Conserved strings in an Ising model with transverse fields on some sites on a tetrahedron

Each site has a spin ½ with Pauli matrices X, Y, Z, and a string is a product of these. Find the lowest eigenvalue E₀, and the next, of
  (a) H = Z₁Z₂ + 2Z₁Z₃ + 2Z₁Z₄ + 2Z₂Z₃ + 2Z₂Z₄ + 2Z₃Z₄ − X₂
  (b) H = −Z₁Z₂ − Z₁Z₃ − Z₁Z₄ − Z₂Z₃ − Z₂Z₄ − Z₃Z₄ − X₁
  (c) H = −3Z₁Z₂ − 3Z₁Z₃ − 3Z₁Z₄ − 3Z₂Z₃ − 3Z₂Z₄ − 3Z₃Z₄ − 4X₂
  (d) H = 2Z₁Z₂ + 2Z₁Z₃ + 2Z₁Z₄ + 2Z₂Z₃ + 2Z₂Z₄ + 2Z₃Z₄ − 3X₂

Lower bounds are rounded down. Percentages come from the rounded numbers as printed.

(a) A sum Σ aP of mutually anticommuting strings squares to Σ a², so it is at least −√(Σ a²). Splitting the terms into such groups,
  −X₂ + 2Z₂Z₃ ≥ −√(1 + 4) = −√5
  Z₁Z₂ + 2Z₁Z₃ + 2Z₁Z₄ + 2Z₂Z₄ + 2Z₃Z₄ ≥ −9 (term by term)
and E₀ ≥ −9 − √5 ≥ −11.2361.

The independent strings q₁ = Z₁Z₃ and q₂ = Z₁Z₄ commute with each other and with every term, so each can be set to ±1. Since Z₂Z₃ = q₁·Z₁Z₂, Z₂Z₄ = q₂·Z₁Z₂, Z₁Z₃ = q₁, Z₁Z₄ = q₂, Z₃Z₄ = q₁q₂,
  H = 2q₁ + 2q₂ + 2q₁q₂ + (1 + 2q₁ + 2q₂)Z₁Z₂ − X₂.
Here Z₁Z₂ and X₂ anticommute. In a sector their sum is traceless, and gives a square root with either sign.

Each row is a sector. Its lowest level is the constant, if any, minus the length of each vector of coefficients.
q₁ q₂ | constant | coefficients of Z₁Z₂, X₂ | lowest level
+ + | 6 | (5, −1) | 6 − √26 ≈ 0.901
+ − | −2 | (1, −1) | −2 − √2 ≈ −3.414
− + | −2 | (1, −1) | −2 − √2 ≈ −3.414
− − | −2 | (−3, −1) | −2 − √10 ≈ −5.162

Each choice of the q's and of the roots' signs holds two states. So E₀ = −2 − √10 ≈ −5.1623, with two states. The next level is −2 − √2, and the gap is −√2 + √10 ≈ 1.7481. The first bound was 118% too low.

(b) Grouping the terms,
  −X₁ − Z₁Z₂ ≥ −√(1 + 1) = −√2
  −Z₁Z₃ − Z₂Z₃ − Z₁Z₄ − Z₂Z₄ − Z₃Z₄ ≥ −5 (term by term)
and E₀ ≥ −5 − √2 ≥ −6.4143.

The independent strings q₁ = Z₂Z₃ and q₂ = Z₂Z₄ commute with each other and with every term, so each can be set to ±1. Since Z₁Z₃ = q₁·Z₁Z₂, Z₁Z₄ = q₂·Z₁Z₂, Z₂Z₃ = q₁, Z₂Z₄ = q₂, Z₃Z₄ = q₁q₂,
  H = −q₁ − q₂ − q₁q₂ + (−1 − q₁ − q₂)Z₁Z₂ − X₁.
Here Z₁Z₂ and X₁ anticommute. In a sector their sum is traceless, and gives a square root with either sign.

q₁ q₂ | constant | coefficients of Z₁Z₂, X₁ | lowest level
+ + | −3 | (−3, −1) | −3 − √10 ≈ −6.162
+ − | 1 | (−1, −1) | 1 − √2 ≈ −0.414
− + | 1 | (−1, −1) | 1 − √2 ≈ −0.414
− − | 1 | (1, −1) | 1 − √2 ≈ −0.414

Each choice of the q's and of the roots' signs holds two states. So E₀ = −3 − √10 ≈ −6.1623, with two states. The next level is 1 − √2, and the gap is 4 − √2 + √10 ≈ 5.7481. The first bound was 4.1% too low.

(c) Grouping the terms,
  −4X₂ − 3Z₁Z₂ ≥ −√(16 + 9) = −5
  −3Z₁Z₃ − 3Z₂Z₃ − 3Z₁Z₄ − 3Z₂Z₄ − 3Z₃Z₄ ≥ −15 (term by term)
and E₀ ≥ −20.

The independent strings q₁ = Z₁Z₃ and q₂ = Z₁Z₄ commute with each other and with every term, so each can be set to ±1. Since Z₂Z₃ = q₁·Z₁Z₂, Z₂Z₄ = q₂·Z₁Z₂, Z₁Z₃ = q₁, Z₁Z₄ = q₂, Z₃Z₄ = q₁q₂,
  H = −3q₁ − 3q₂ − 3q₁q₂ + (−3 − 3q₁ − 3q₂)Z₁Z₂ − 4X₂.
Here Z₁Z₂ and X₂ anticommute. In a sector their sum is traceless, and gives a square root with either sign.

q₁ q₂ | constant | coefficients of Z₁Z₂, X₂ | lowest level
+ + | −9 | (−9, −4) | −9 − √97 ≈ −18.849
+ − | 3 | (−3, −4) | −2
− + | 3 | (−3, −4) | −2
− − | 3 | (3, −4) | −2

Each choice of the q's and of the roots' signs holds two states. So E₀ = −9 − √97 ≈ −18.8489, with two states. The next level is −2, and the gap is 7 + √97 ≈ 16.8489. The first bound was 6.1% too low.

(d) Grouping the terms,
  −3X₂ + 2Z₁Z₂ ≥ −√(9 + 4) = −√13
  2Z₁Z₃ + 2Z₂Z₃ + 2Z₁Z₄ + 2Z₂Z₄ + 2Z₃Z₄ ≥ −10 (term by term)
and E₀ ≥ −10 − √13 ≥ −13.6056.

As before,
  H = 2q₁ + 2q₂ + 2q₁q₂ + (2 + 2q₁ + 2q₂)Z₁Z₂ − 3X₂.

q₁ q₂ | constant | coefficients of Z₁Z₂, X₂ | lowest level
+ + | 6 | (6, −3) | 6 − 3√5 ≈ −0.708
+ − | −2 | (2, −3) | −2 − √13 ≈ −5.606
− + | −2 | (2, −3) | −2 − √13 ≈ −5.606
− − | −2 | (−2, −3) | −2 − √13 ≈ −5.606

Each choice of the q's and of the roots' signs holds two states. So E₀ = −2 − √13 ≈ −5.6056, with six states. The next level is 6 − 3√5, and the gap is 8 − 3√5 + √13 ≈ 4.8973. The first bound was 143% too low.